A spin-5 Bose gas with collision energies 1, 7, 3, 0, 4, 7: bounds for all particle numbers

N bosons of spin f = 5 share one spatial mode, so each has 11 states. With n_F the number of pairs of total spin F = 0, 2, 4, 6, 8, 10,
H = n₀ + 7 n₂ + 3 n₄ + 4 n₈ + 7 n₁₀.
Bound the ground-state energy E_N for every N, and the energy per pair e = lim 2E_N/N².

Bounds are rounded outwards (lower ones down, upper ones up), and the certificate's constant and x_F terms down. Gaps and percentages come from the printed numbers, and pair fractions are rounded to sum to 1.

The energy per pair is linear in the fractions x_F of pairs with each F, and any condensate bounds it from above. In one Zeeman state the x_F are squared Clebsch–Gordan coefficients, and the energies are about 7 for |5⟩, 5.579 for |4⟩, 3.936 for |3⟩, 4.151 for |2⟩, 4.836 for |1⟩ and 4.412 for |0⟩. The lowest has x = (0, 0, 0, 28/85, 24/95, 135/323). Among all superpositions of two Zeeman states, the following have the two lowest interior minima. The state √p |5⟩ + √(1 − p) |−2⟩ has at most 7 p² + 4.1511 (1 − p)² + 2.9392 p(1 − p), which is at most 3.276 at p = 0.327. The state √p |3⟩ + √(1 − p) |−3⟩ has at most (6357/1615) p² + (6357/1615) (1 − p)² + 5.3519 p(1 − p), which is at most 3.307 at p = 1/2. Varying all 11 amplitudes gives e ≤ 3.276, with x ≈ (0.019, 0.004, 0.211, 0.315, 0.187, 0.264).

For k = 1, …, 10, the rank-k multipole's square, N + 2 Σ R_k(F) n_F with the 6j symbol R_k(F) = 11{5 5 F; 5 5 k}, isn't negative. So G_k = Σ R_k(F) x_F ≥ −1/(N − 1), which tends to 0. Minimizing over the x_F under such conditions bounds e from below. Start from e ≥ 0 at x₆ = 1, and each time impose the violated one that gains most.
1. G₁ = (−30 x₀ − 27 x₂ − 20 x₄ − 9 x₆ + 6 x₈ + 25 x₁₀)/30 is −0.3 there. Imposing G₁ ≥ 0 gives e ≥ 1.852, at x₆ = 25/34 and x₁₀ = 9/34. In its place, G₅ (which was −0.38) would give 1.787, G₂ (which was −0.38) would give 0.276 and G₆ (which was −0.096) would give 0.087.
2. G₅ = (−156 x₀ + 22 x₂ + 40 x₄ − 59 x₆ + 66 x₈ + 9 x₁₀)/156 is −0.263 there. Imposing G₅ ≥ 0 gives e ≥ 2.246, at x₆ = 42/85, x₈ = 41/95 and x₁₀ = 24/323. In its place, G₂ (which was −0.13) would give 2.198 and G₆ (which was −0.066) would give 2.005.
3. G₂ = (390 x₀ + 277 x₂ + 60 x₄ − 149 x₆ − 174 x₈ + 225 x₁₀)/390 is −22/65 there. Imposing G₂ ≥ 0 gives e ≥ 3.193, at x₄ = 3/13, x₆ = 6/17, x₈ = 34/247 and x₁₀ = 90/323.
All 10 now hold. As Σ x_F = 1,
x₀ + 7 x₂ + 3 x₄ + 4 x₈ + 7 x₁₀ ≥ 3.1931 + 2.372 G₁ + 3.735 G₅ + 2.798 G₂ + 1.1159 x₀ + 3.4276 x₂,
so for every N, 3.1931 N(N − 1) − 8.905 N ≤ 2E_N ≤ 3.276 N(N − 1). This certificate is rounded.

Unrounded, the best condensate has, for k ≤ 8, G₁ ≈ 0.00046, G₂ ≈ 0.0025, G₃ ≈ 0.19, G₄ ≈ 0.041, G₅ ≈ 0.011, G₆ ≈ 0.089, G₇ ≈ 0.044, G₈ ≈ 0.17. With its energy rounded up to 3.276, the excess of 0.0829 over 3.1931 comes from the certificate's terms (multiplier times value in the unrounded state), led by 3.735·0.0109 for G₅ (49%), 1.1159·0.0189 for x₀ (25%), 3.4276·0.00346 for x₂ (14%) and 2.798·0.00249 for G₂ (8%). The other 4% is rounding and smaller terms.

Any q of the bosons have at least the q-particle ground energy, so that energy per pair also bounds e. It can be taken for the plain H, or after subtracting the best multiples of the G_k.
q | levels | e ≥, plain | e ≥, with G_k | gap | time
2 | 6 | 0.000 | 3.193 | 8.9% | 1 ms
3 | 18 | 1.264 | 3.193 | 8.9% | 90 ms
4 | 55 | 1.636 | 3.193 | 8.9% | 0.2 s
6 | 338 | 2.349 | 3.193 | 8.9% | 0.5 s
Gaps are shares of 139/33 − 3.276, the gain over the mean pair energy. So 3.193 ≤ e ≤ 3.276. With the energy capped at that upper bound, the linear program proves that the optimal condensate has x₀ ≤ 0.074 and a spin per boson, √(30 G₁), of at most 1.03.

At finite N, the bounds on E_N are:
N | ≥ (same certificate) | ≥ (linear program at this N) | ≤ (diagonalization) | ≤ (condensate)
5 | 9.6 | 9.6 | 22.0 | 32.8
6 | 21.1 | 21.1 | 35.3 | 49.2
8 | 53.7 | 53.7 | 73.0 | 91.8
9 | 74.8 | 74.8 | 97.4 | 118.0
12 | 157.3 | 157.3 | 188.9 | 216.3